Ground state of a quantum graph with two independent loops and ten Dirichlet ends

The wires are AB, AD, BC, CF, DE, EH, FG, GJ, HI, HJ, HK, IK, AO, BO, CO, DO, EO, FO, GO, IO, JO, KO of length 1. On each, the Hamiltonian is −d²/dx². At an end marked O, ψ = 0. At the vertices A to K, ψ is continuous and its outgoing slopes add up to zero. Bound the lowest level λ₁.

Bounds are rounded outwards (lower ones down, upper ones up), and the tabulated energies are rounded up. Gaps come from the printed bounds.

The total length is 22, and every point has two routes to O that share no wire, so rearrangement onto an interval gives λ₁ ≥ π²/484 ≥ 0.0203.

The torsion function w solves −w″ = 1. Its vertex values, named after the vertices, obey Σ(own − neighbour's)/ℓ = Σℓ/2, summed over a vertex's wires, of lengths ℓ:

6A − 2B − 2D = 3
−2A + 6B − 2C = 3
−2B + 6C − 2F = 3
−2A + 6D − 2E = 3
−2D + 6E − 2H = 3
−2C + 6F − 2G = 3
−2F + 6G − 2J = 3
−E + 4H − I − J − K = 2
−2H + 6I − 2K = 3
−2G − 2H + 6J = 3
−2H − 2I + 6K = 3

So (A, B, C, D, E, F, G, H, I, J, K) = (59, 58, 58, 62, 70, 59, 62, 91, 74, 70, 74)/38.

wire | ℓ | w, with x from the first end | maximum | ∫w | ∫w²
AB | 1 | 59/38 + 9x/19 − x²/2 | 1.665 at x = 9/19 | 1.6228 | 2.635
AD | 1 | 59/38 + 11x/19 − x²/2 | 1.720 at x = 11/19 | 1.6754 | 2.809
BC | 1 | 29/19 + x/2 − x²/2 | 1.651 at x = 1/2 | 1.6096 | 2.592
CF | 1 | 29/19 + 10x/19 − x²/2 | 1.665 at x = 10/19 | 1.6228 | 2.635
DE | 1 | 31/19 + 27x/38 − x²/2 | 1.884 at x = 27/38 | 1.8202 | 3.318
EH | 1 | 35/19 + 20x/19 − x²/2 | 91/38 at H | 2.2018 | 4.875
FG | 1 | 59/38 + 11x/19 − x²/2 | 1.720 at x = 11/19 | 1.6754 | 2.809
GJ | 1 | 31/19 + 27x/38 − x²/2 | 1.884 at x = 27/38 | 1.8202 | 3.318
HI | 1 | 91/38 + x/19 − x²/2 | 2.396 at x = 1/19 | 2.2544 | 5.100
HJ | 1 | 91/38 − x/19 − x²/2 | 91/38 at H | 2.2018 | 4.875
HK | 1 | 91/38 + x/19 − x²/2 | 2.396 at x = 1/19 | 2.2544 | 5.100
IK | 1 | 37/19 + x/2 − x²/2 | 2.072 at x = 1/2 | 2.0307 | 4.125
AO | 1 | 59/38 − 20x/19 − x²/2 | 59/38 at A | 0.8596 | 0.941
BO | 1 | 29/19 − 39x/38 − x²/2 | 29/19 at B | 0.8465 | 0.912
CO | 1 | 29/19 − 39x/38 − x²/2 | 29/19 at C | 0.8465 | 0.912
DO | 1 | 31/19 − 43x/38 − x²/2 | 31/19 at D | 0.8991 | 1.032
EO | 1 | 35/19 − 51x/38 − x²/2 | 35/19 at E | 1.0044 | 1.293
FO | 1 | 59/38 − 20x/19 − x²/2 | 59/38 at F | 0.8596 | 0.941
GO | 1 | 31/19 − 43x/38 − x²/2 | 31/19 at G | 0.8991 | 1.032
IO | 1 | 37/19 − 55x/38 − x²/2 | 37/19 at I | 1.0570 | 1.435
JO | 1 | 35/19 − 51x/38 − x²/2 | 35/19 at J | 1.0044 | 1.293
KO | 1 | 37/19 − 55x/38 − x²/2 | 37/19 at K | 1.0570 | 1.435

For a positive function, the least value of −w″/w is a lower bound (Barta), so λ₁ ≥ 1/max w ≥ 0.4173. As a trial state, w gives λ₁ ≤ ∫w/∫w² ≈ 32.123/55.417, at most 0.5797.

Grounding one more vertex (ψ = 0 there) gives a lowest level of at most λ₂. The new torsion function peaks at 2.308 for A, 2.353 for B, 2.353 for C, 2.170 for D, 1.772 for E, 2.308 for F, 2.170 for G, 1.581 for H, 13/8 for I, 1.772 for J and 13/8 for K. With H grounded it has A = 24/17, B = 99/68, C = 99/68, D = 87/68, E = 63/68, F = 24/17, G = 87/68, I = 3/4, J = 63/68, K = 3/4 and peaks on BC, so Barta gives λ₂ ≥ 0.632.

The energy of w is 32.123/55.417 ≈ 0.57966, and its variance is 22/55.417 − 0.57966² ≈ 0.0610. Temple's bound is 0.57966 − 0.0610/(0.632 − 0.57966), which leaves nothing. Each further step solves −v″ = w and replaces w by v. The table gives its energy and variance, and Temple's bound both with λ₂ ≥ 0.632 and with λ₂ ≥ 0.855, which an exact count of levels proves.

step | upper | variance | lower, with 0.632 | with 0.855 | smaller gap/upper | time so far
1 | 0.5797 | 0.0610 | no bound | 0.3581 | 38% | <1 ms
2 | 0.56124 | 0.003375 | 0.5135 | 0.5497 | 2.1% | 4 ms
3 | 0.55494 | 0.00138 | 0.5370 | 0.5503 | 0.84% | 7 ms
4 | 0.5523 | 0.00058 | 0.5450 | 0.5503 | 0.36% | 9 ms

With the bound on λ₂ at 1.55 times the last energy, this converges slowly. On a wire of length ℓ, a solution of energy k² is fixed by its end values, which allows an exact count. The number of levels below k² is Σ⌊kℓ/π⌋ plus the number of negative Gaussian pivots of the vertex matrix with diagonal Σ cot kℓ and off-diagonals −1/sin kℓ.

Here every kℓ is below π, so only the pivots count.

k | pivots, A to K | count
0.7418 | 3.27, 2.60, 2.43, 2.37, 2.35, 2.34, 2.34, 3.43, 2.63, 1.50, 0.0012 | 0
0.7419 | 3.27, 2.60, 2.43, 2.37, 2.35, 2.34, 2.34, 3.43, 2.63, 1.50, −0.00069 | 1

The count alone gives 0.55026 ≤ λ₁ ≤ 0.55042. The iteration's best lower bound is sharper, so in all 0.5503 ≤ λ₁ ≤ 0.55042.